Building Bazley's bound for ¹Σ⁺, ³Σ⁺ and ³Π in BLiH⁷⁺ (line with spacings R and 3R/2, R = 0.8 bohr)

Two electrons move in the continuum around fixed nuclei: H, Li and B lie on a line in that order, with spacings R and 3R/2, where R = 0.8. In atomic units Ĥ = h₁ + h₂ + 1/r₁₂, with h = −∇²/2 − 1/r_H − 3/r_Li − 5/r_B. Energies omit the nuclear repulsion, 3/0.8 + 15/1.2 + 5/2 = 18.75. The point group is C∞v, of whose rotations about the z axis only multiples of 45° are used to sort the states. In each of the sectors ¹Σ⁺ (totally symmetric), ³Σ⁺ and ³Π (transforming like x), the levels are E₀ ≤ E₁ ≤ …, with each multiplet counted once. Which configurations carry the lower bound on E₀?

Bounds are rounded outwards (lower ones down, upper ones up). Gaps and percentages come from the printed numbers.

The states of h below −2.62 are counted by the eigenvalues above 1 of its Birman–Schwinger kernel. Expanding that in 1518 Sturmians, with a bound on the rest, shows that eigenvalue number 19 is at most 0.97, so there are only 18: 8×σ + 4×π + δ. Gaussian orbitals |i⟩ approximate those, and 2×π + 4×σ more, marked °, allow for correlation. Bounds on their residuals prove h ≥ Σ eᵢ|i⟩⟨i| − 2.62(1 − P), where P projects on all 26. These are the main ones used below, with their radius about the centre of charge, their mean inverse distance from each kind of centre (which shows where they sit) and their e:

orbital | √⟨r²⟩ | ⟨1/r_H⟩ | ⟨1/r_Li⟩ | ⟨1/r_B⟩ | e
1σ | 0.697 | 0.51 | 0.85 | 4.97 | −15.531
2σ | 0.749 | 1.17 | 3.06 | 0.96 | −9.864
1π | 1.04 | 0.58 | 0.92 | 1.25 | −6.016
3σ | 1.05 | 1.16 | 1.32 | 1.26 | −5.810
4σ | 1.4 | 0.44 | 0.64 | 1.31 | −5.227
2π | 1.4 | 0.77 | 0.98 | 0.87 | −4.374
6σ | 1.8 | 0.92 | 0.77 | 0.77 | −3.208
3π | 2.1 | 0.43 | 0.56 | 0.65 | −3.159
8σ | 2.5 | 0.34 | 0.44 | 0.65 | −2.767
4π | 2.0 | 0.65 | 0.62 | 0.61 | −2.710
5π° | 1.3 | 0.71 | 1.36 | 1.35 | −2.123
6π° | 1.4 | 0.56 | 0.99 | 1.72 | −0.903
10σ° | 1.6 | 0.79 | 1.58 | 1.38 | −0.859
11σ° | 1.3 | 0.68 | 0.98 | 4.26 | −0.104
12σ° | 1.2 | 0.67 | 1.73 | 2.09 | 0.129

Without repulsion a configuration has its bare energy, the sum of its e. A state with an electron outside P is only known to lie above −15.531 − 2.62 = −18.151, a ceiling on every bound from these orbitals. Bazley's projection restores part of the repulsion: by Cauchy–Schwarz, 1/r₁₂ is at least the operator that is (Q r₁₂ Q)⁻¹ on a set Q of configurations and 0 elsewhere, so that replacement lowers every level. A bound is set either by an eigenvalue of the matrix inside Q or by something left outside. Q starts from the lowest configuration. Each later step adds the lowest one outside if that holds the bound down, and otherwise the one that gains most at that step. The first few give a certificate: with their bare energies D on a diagonal and a rounded matrix M ≥ Q r₁₂ Q, completing squares in D + M⁻¹ − x leaves as many negative ones as there are eigenvalues below x. That is done with the exact M⁻¹ and shown rounded, without terms under 0.0005, and rounding M and x can leave it a little below the table's row for the same configurations. The conclusions use each table's last row, and not these short certificates.

¹Σ⁺ has 12·13/2 (σ⊗σ) + 6·7/2 (π⊗π) + 1·2/2 (δ⊗δ) = 100 configurations. From above, 128 correlated Gaussians give −28.1137, which leaves 2.9483 to recover from bare (1σ)².

added to Q | its bare energy | bound set by | E₀ ≥ | recovered
(1σ)² | −15.531 − 15.531 = −31.062 | Q's matrix | −28.799 | 76.8%
1σ 4σ | −15.531 − 5.227 = −20.758 | Q's matrix | −28.751 | 78.4%
1σ 11σ° | −15.531 − 0.104 = −15.635 | Q's matrix | −28.697 | 80.2%
1σ 8σ | −15.531 − 2.767 = −18.298 | Q's matrix | −28.670 | 81.1%
1σ 3σ | −15.531 − 5.810 = −21.341 | Q's matrix | −28.649 | 81.8%
1σ 6σ | −15.531 − 3.208 = −18.739 | Q's matrix | −28.613 | 83.1%
1σ 2σ | −15.531 − 9.864 = −25.395 | Q's matrix | −28.577 | 84.3%
all 100 |  | Q's matrix | −28.404 | 90.2%

For the first three, with x = −28.704:

rows of M | rows of M⁻¹, to four decimals | diagonal of D + M⁻¹ − x
0.443  −0.107  −0.089 | 2.3712  0.2605  0.2537 | 0.0132
−0.107  1.124  −0.154 | 0.2605  0.9377  0.1693 | 8.8837
−0.089  −0.154  0.990 | 0.2537  0.1693  1.0592 | 14.1282

The quadratic form is about 14.128(v₃ + 0.018v₁ + 0.012v₂)² + 8.882(v₂ + 0.029v₁)² + 0.0012v₁². Outside Q nothing is below 1σ 2σ at −25.395, so E₀ ≥ −28.704, against the table's −28.697.

³Σ⁺ has 12·11/2 (σ⊗σ) + 6·5/2 (π⊗π) = 81 configurations. From above, 256 correlated Gaussians give −24.5135, which leaves 0.8815 to recover from bare 1σ 2σ.

added to Q | its bare energy | bound set by | E₀ ≥ | recovered
1σ 2σ | −15.531 − 9.864 = −25.395 | Q's matrix | −24.590 | 91.3%
1σ 3σ | −15.531 − 5.810 = −21.341 | Q's matrix | −24.566 | 94.0%
2σ 3σ | −9.864 − 5.810 = −15.674 | Q's matrix | −24.561 | 94.6%
2σ 4σ | −9.864 − 5.227 = −15.091 | Q's matrix | −24.558 | 95.0%
2σ 12σ° | −9.864 + 0.129 = −9.735 | Q's matrix | −24.555 | 95.3%
1σ 6σ | −15.531 − 3.208 = −18.739 | Q's matrix | −24.552 | 95.6%
1σ 10σ° | −15.531 − 0.859 = −16.390 | Q's matrix | −24.548 | 96.1%
all 81 |  | Q's matrix | −24.529 | 98.2%

For the first three, with x = −24.563:

rows of M | rows of M⁻¹, to four decimals | diagonal of D + M⁻¹ − x
1.243  −0.236  −0.106 | 0.8399  0.1556  0.0689 | 0.0079
−0.236  1.253  0.047 | 0.1556  0.8281  −0.0189 | 4.0501
−0.106  0.047  1.186 | 0.0689  −0.0189  0.8501 | 9.7391

The quadratic form is about 9.739(v₃ + 0.007v₁ − 0.002v₂)² + 4.050(v₂ + 0.038v₁)² + 0.0014v₁². Outside Q nothing is below 1σ 4σ at −20.758, so E₀ ≥ −24.563, against the table's −24.561.

³Π has 12·6 (σ⊗π) + 6·1 (π⊗δ) = 78 configurations. From above, 256 correlated Gaussians give −20.4721, which leaves 1.0749 to recover from bare 1σ 1π.

added to Q | its bare energy | bound set by | E₀ ≥ | recovered
1σ 1π | −15.531 − 6.016 = −21.547 | Q's matrix | −20.600 | 88.1%
1σ 3π | −15.531 − 3.159 = −18.690 | Q's matrix | −20.579 | 90.1%
1σ 6π° | −15.531 − 0.903 = −16.434 | Q's matrix | −20.561 | 91.7%
1σ 2π | −15.531 − 4.374 = −19.905 | Q's matrix | −20.545 | 93.2%
1σ 5π° | −15.531 − 2.123 = −17.654 | Q's matrix | −20.538 | 93.9%
1π 4σ | −6.016 − 5.227 = −11.243 | Q's matrix | −20.532 | 94.4%
1σ 4π | −15.531 − 2.710 = −18.241 | Q's matrix | −20.529 | 94.7%
all 78 |  | Q's matrix | −20.501 | 97.3%

For the first three, with x = −20.562:

rows of M | rows of M⁻¹, to four decimals | diagonal of D + M⁻¹ − x
1.056  −0.237  −0.121 | 0.9995  0.1544  0.1561 | 0.0145
−0.237  1.991  −0.452 | 0.1544  0.5722  0.2269 | 2.4442
−0.121  −0.452  1.222 | 0.1561  0.2269  0.9177 | 5.0457

The quadratic form is about 5.046(v₃ + 0.031v₁ + 0.045v₂)² + 2.434(v₂ + 0.061v₁)² + 0.0008v₁². Outside Q nothing is below 1σ 2π at −19.905, so E₀ ≥ −20.562, against the table's −20.561.

Taking out of the full Q every configuration with an orbital of one symmetry lowers the bounds by:

orbitals | ¹Σ⁺ | ³Σ⁺ | ³Π
σ | 2.658 (to bare (1σ)²) | 0.866 (to bare 1σ 2σ) | 1.046 (to bare 1σ 1π)
π | 0.055 | 0.003 | 1.046 (to bare 1σ 1π)
δ | under 0.001 | unused | 0.003

The full bounds took 18 s. In the vector that attains each (uncertified), the slack comes from the projected repulsion and from replacing h by e. Those two parts reach from the unrounded bound up to that vector's own true energy, and so need not add up to the gap to the Gaussians' upper bound. That gap is also given relative to the ionization energy (the ion's ground energy, from a separate trial function, less this level's upper bound: −15.526 + 28.113 = 12.587 for ¹Σ⁺, −15.526 + 24.513 = 8.987 for ³Σ⁺, −15.526 + 20.472 = 4.946 for ³Π).

sector | leading weights | true − projected repulsion | ⟨h₁ + h₂⟩ − bare | gap
¹Σ⁺ | (1σ)² 0.991, 1σ 2σ 0.0035, 1σ 4σ 0.0019 | 2.8603 − 2.5699 = 0.2904 | 0.0231 | 0.2903 (2.3%)
³Σ⁺ | 1σ 2σ 0.997, 1σ 3σ 0.0020 | 0.8610 − 0.8538 = 0.0072 | 0.0095 | 0.0155 (0.17%)
³Π | 1σ 1π 0.972, 1σ 2π 0.020, 1σ 3π 0.0044 | 1.0106 − 0.9876 = 0.0230 | 0.0138 | 0.0289 (0.58%)